Two electrons in an elliptic quantum dot in a magnetic field

Two electrons in a trap with frequencies 1 and 1.2, and a magnetic field of cyclotron frequency 1.5, have the relative Hamiltonian H = p² + ¼[1.5625x² + 2.0025y²] − 0.75L + λ/r on ℝ², in oscillator units, with λ = 4 and L the angular momentum. E₁ ≤ E₂ ≤ … are its singlet levels that are even under inversion.

Bounds, including ρ, are rounded outwards (lower ones down, upper ones up), and the starting bound on E₈ is lowered by a further 0.001. Gaps come from the printed numbers.

At λ = 0 the modes have frequencies ½[√(2.2² + 1.5²) ∓ √(0.2² + 1.5²)], so the levels 0.574715(i + ½) + 2.087990(j + ½), with i + j even, begin with 1.3314 at (0, 0), 2.4808 at (2, 0), 3.6302 at (4, 0), 3.9941 at (1, 1), 4.7796 at (6, 0), 5.1435 at (3, 1), 5.5073 at (0, 2) and 5.9291 at (8, 0). The tangent 4/r ≥ 6/2.01 − 2r²/2.01³ takes 0.98515 off each squared trap frequency, leaving modes 0.04986 and 1.64840. So E₁ ≥ 3.834 from 2.98507 + 0.5 × 0.04986 + 0.5 × 1.64840 and E₂ ≥ 3.933 from 2.98507 + 2.5 × 0.04986 + 0.5 × 1.64840.

Trial functions are rᵏ exp(ilθ) exp(−0.325r²), with θ the angle from the x axis and |l| ≤ k ≤ D, where the two lowest powers of l = 0 enter only as 1 + λr to keep ⟨H²⟩ finite. H sends rᵏ to (l² − k²)rᵏ⁻² + λrᵏ⁻¹ + (1.3k + 1.3 − 0.75l)rᵏ + (0.078125 − 0.11 cos²θ)rᵏ⁺², and between l = −2, 0 and 2, cos²θ has diagonal 1/2, 1/2, 1/2 and couplings 1/4 and 1/4.

Levels rise with λ, and if Eₙ₊₁ ≥ ρ, a state with mean η < ρ and variance σ² proves Eₙ ≥ η − σ²/(ρ − η). So start from E₈ ≥ 5.928, and raise λ while the Ritz value of E₇ (D = 28) stays under that.
λ | Ritz values just below η | η − σ²/(ρ − η) | from here on
0.7 | 3.91, 4.69, 5.01, 5.50 | 5.8865 − (4.1×10⁻²⁶)/(5.928 − 5.8865) | E₇ ≥ 5.886
1.3 | 3.18, 4.14, 5.20, 5.21 | 5.7995 − (8.8×10⁻²⁴)/(5.886 − 5.7995) | E₆ ≥ 5.799
2 | 3.34, 3.57, 4.41, 5.43 | 5.7393 − (6.9×10⁻²⁶)/(5.799 − 5.7393) | E₅ ≥ 5.739
2.8 | 3.83, 4.06, 4.72 | 5.68301 − (3.45×10⁻²⁰)/(5.739 − 5.68301) | E₄ ≥ 5.683

At λ = 4, take ρ = 5.683. On the lowest three Ritz vectors, each negative eigenvalue μ of H − ρ against (H − ρ)² gives one of Lehmann's lower bounds ρ + 1/μ, from E₃ down. E₁'s gap is relative to its Coulomb shift 3.09.
D | functions | E₃ | E₂ | E₁ | σ² for E₁ | gap | time
4 | 12 | [4.90, 5.28] | [4.785, 4.804] | [4.413, 4.430] | 0.011 | 0.55% | 10 ms
6 | 24 | [5.155, 5.178] | [4.80184, 4.80206] | [4.42519, 4.42542] | 0.00026 | 0.0074% | 20 ms
8 | 40 | [5.17120, 5.17208] | [4.8019872, 4.8019926] | [4.4253274, 4.4253312] | 4.6×10⁻⁶ | 0.00012% | 20 ms
12 | 84 | [5.17193223, 5.17193266] | [4.801991215, 4.801991217] | [4.425329985, 4.425329987] | 9.0×10⁻¹⁰ | 6.5×10⁻⁸% | 50 ms
Neither 2.4808 nor 3.933 could have served as Temple's ρ for E₁. E₁'s trial state has weights 0.0002, 0.1211, 0.8286, 0.0489, 0.0012 in l = −2, 0, 2, 4, 6, and under 0.0001 in each other l.